The ground-state spin of Mn₁₀ as a triangulated polyhedron with 10 vertices

Sites 1, 2, 3, 4, 6, 7, 10 are Mn²⁺ (s = 5/2); sites 5, 8, 9 are Mn³⁺ (s = 2). H = Σ J Sᵢ·Sⱼ over 24 bonds (model values, cm⁻¹):
J = 6 on 2–5, 2–9, 3–8, 3–9, 4–5, 4–8, 5–6, 5–7, 6–9, 7–8, 8–10, 9–10
J = 4 on 5–8, 5–9, 8–9
J = 3 on 1–2, 1–3, 1–4, 2–3, 2–4, 3–4, 6–7, 6–10, 7–10
Without diagonalizing, which total spin from 1/2 to 47/2 has the least energy E(S)? M is the total Sᶻ.

Bounds are rounded outwards (lower ones down, upper ones up). Differences and the percentage come from the printed bounds.

Lieb–Mattis fails on the loop 1–2–3–1, with its 3 antiferromagnetic bonds. A best collinear state turns 2, 3, 4, 6, 7, 10 down and frustrates 9 bonds, for an energy −576.75 + 2×160.5 = −255.75 and |M| = 13/2.

S(A) sums the spins on the sites A, and a ⊗ b → c gives the sizes of two spins and of their sum. In a coupled state Sᵢ acts as gᵢS(A) (projection theorem), with g = 1 at first. Joining A to B adds the energy K times the product S(A)·S(B), where K = Σ J gᵢgⱼ over the bonds between them:
  Align S(3,5,10) to 7: g = 2/7 for s = 2 and 5/14 for s = 5/2.
  Align S(4,7,9) to 7: g = 2/7 for s = 2 and 5/14 for s = 5/2.
  Align S(6,8) to 9/2: g = 4/9 for s = 2 and 5/9 for s = 5/2.
  S(3,5,10) with S(4,7,9), 7 ⊗ 7 → 7: product (56 − 56 − 56)/2 = −28, K = 2×3×(5/14)×(5/14) + 4×6×(2/7)×(5/14) + 4×(2/7)×(2/7) = 347/98, energy −694/7; g scales by 1/2 and 1/2.
  S(3,4,5,7,9,10) with S(6,8), 7 ⊗ 9/2 → 5/2: product (8.75 − 56 − 24.75)/2 = −36, K = 4×6×(5/28)×(4/9) + 2×6×(1/7)×(5/9) + 2×4×(1/7)×(4/9) + 2×3×(5/28)×(5/9) = 499/126, energy −998/7; g scales by (56 − 36)/8.75 = 16/7 and −9/7.
  S₂ with S(3…10), 5/2 ⊗ 5/2 → 1: product (2 − 8.75 − 8.75)/2 = −7.75, K = 2×3×(20/49) + 2×6×(16/49) = 312/49, energy −2418/49; g scales by 1/2 and 1/2.
  S₁ with S(2…10), 5/2 ⊗ 1 → 3/2: product (3.75 − 8.75 − 2)/2 = −3.5, K = 3×(1/2) + 2×3×(10/49) = 267/98, energy −267/28.
So min E ≤ −694/7 − 998/7 − 2418/49 − 267/28 < −300.59, with S = 3/2. A matrix-product state certifies E(3/2) ≤ −320.26. Any sector with a lower bound above that is out.

Split H − 31.2M into solvable pieces, whose minima add up to a lower bound. M′ is a piece's own M:
  1.8 S₁·S₂ − 7.2M′ is least at 5/2 ⊗ 5/2 → 3: 1.8×(−2.75) − 7.2×3 = −26.55; likewise S₁·S₃ and S₁·S₄
  0.2 S₅·S(6,7) − 0.8M′ is least at 2 ⊗ 5 → 3: 0.2×(−12) − 0.8×3 = −4.8; likewise S₈·S(7,10) and S₉·S(6,10)
  0.3 S(1,2,3)² − 3.2M′ is least at spin 9/2: 0.3×24.75 − 3.2×(9/2) = −6.975; likewise S(1,2,4)² and S(1,3,4)²
  1.2 S(2,3,9)² − 7.2M′ is least at spin 2: 1.2×6 − 7.2×2 = −7.2; likewise S(2,4,5)² and S(3,4,8)²
  1.2 S(2,5,9)² is least at spin 1/2: 1.2×0.75 = 0.9; likewise S(3,8,9)² and S(4,5,8)²
  1.5 S(5,6,7)² − 12M′ is least at spin 3: 1.5×12 − 12×3 = −18; likewise S(6,9,10)² and S(7,8,10)²
  0.8 S(5,6,9)² − 2.4M′ is least at spin 1/2: 0.8×0.75 − 2.4×(1/2) = −0.6; likewise S(5,7,8)² and S(8,9,10)²
  1.2 S(2,6)·S(5,9) − 3.2M′ is least at 5 ⊗ 4 → 2: 1.2×(−22) − 3.2×2 = −32.8; likewise S(3,10)·S(8,9) and S(4,7)·S(5,8)
Bonds in several pieces get their full J: 1.8 + 2×0.6 = 3 on 1–2; 2.4 + 0.6 = 3 on 2–3; 2×2.4 + 1.2 = 6 on 2–5; 3 + 1.6 + 1.2 + 0.2 = 6 on 5–6; 2.4 + 1.6 = 4 on 5–8 (and bonds equivalent by symmetry). The pieces' fields total 3×7.2 + 3×3.2 = 31.2 on 1, 2, 3, 4; 12 + 7.2 + 2×3.2 + 2×2.4 + 0.8 = 31.2 on 5, 8, 9; 2×12 + 3.2 + 2.4 + 2×0.8 = 31.2 on 6, 7, 10. Subtract the squares' s(s+1) terms, 338.475. The sum is −3×26.55 − 3×4.8 − 3×6.975 − 3×7.2 + 3×0.9 − 3×18 − 3×0.6 − 3×32.8 − 338.475 = −626.55, so at M = S, E(S) ≥ −626.55 + 31.2S. That reaches −320.26 at S ≈ 9.82, and excludes S ≥ 21/2.

A moment bound minimizes ⟨H⟩ requiring only ⟨O†O⟩ ≥ 0 for spin polynomials O of a given degree (at degree 3, scalars and vectors on connected sites), and that S² acts as S(S+1) in the moments used. Optimality adds two facts about a sector's lowest state: ⟨[H, Sᵢ·Sⱼ×Sₖ]⟩ = 0, and ⟨[O, [H, O]]⟩ ≥ 0 for O = Σ c Sᵢ·Sⱼ. Certified bounds on E(S) (costs are for S = 3/2), with a dash where one wasn't run:
S | multiplets | degree 1 (12 moments, <0.1 s) ≥ | degree 2 (216, 0.2 s) ≥ | + optimality (216, 0.3 s) ≥ | + degree 3 (1996, 6 s) ≥ | trial ≤
1/2 | 92,685 | −398.01 | −327.15 | −326.59 | −322.49 | −320.09
3/2 | 176,175 | −398.39 | −327.41 | −326.90 | −322.93 | −320.26
5/2 | 242,725 | −397.15 | −326.30 | −325.86 | −322.14 | −319.37
7/2 | 287,175 | −394.35 | −323.81 | −323.45 | −320.17 | –
9/2 | 307,560 | −389.93 | −319.85 | – | – | –
11/2 | 305,111 | −383.77 | −314.29 | – | – | –
13/2 | 283,689 | −375.58 | −306.79 | – | – | –
15/2 | 248,820 | −362.08 | −292.08 | – | – | –
17/2 | 206,590 | −343.63 | −274.57 | – | – | –
19/2 | 162,645 | −322.25 | −254.14 | – | – | –
The spins not listed are already excluded.

Degree 1 removes none; degree 2 removes S = 9/2 to 19/2; optimality removes none; degree 3 removes S = 7/2. E(3/2) is enclosed to 2.67 cm⁻¹ (0.83% of 320.26). The bounds don't decide among S = 1/2, 3/2 and 5/2. The trial energy for S = 1/2 is 0.17 cm⁻¹ above that for 3/2, and E(1/2) is enclosed to 2.4. The collinear 13/2 is ruled out.

Uncertified mean ⟨Sᶻᵢ⟩ at M = S = 3/2 in the last relaxation (trial state in brackets): −1.41 (−1.46) on {1}, 0.95 (0.97) on {2,3,4}, −0.65 (−0.65) on {5,8,9}, 0.67 (0.67) on {6,7,10}. Over all sites they add up to M, apart from rounding.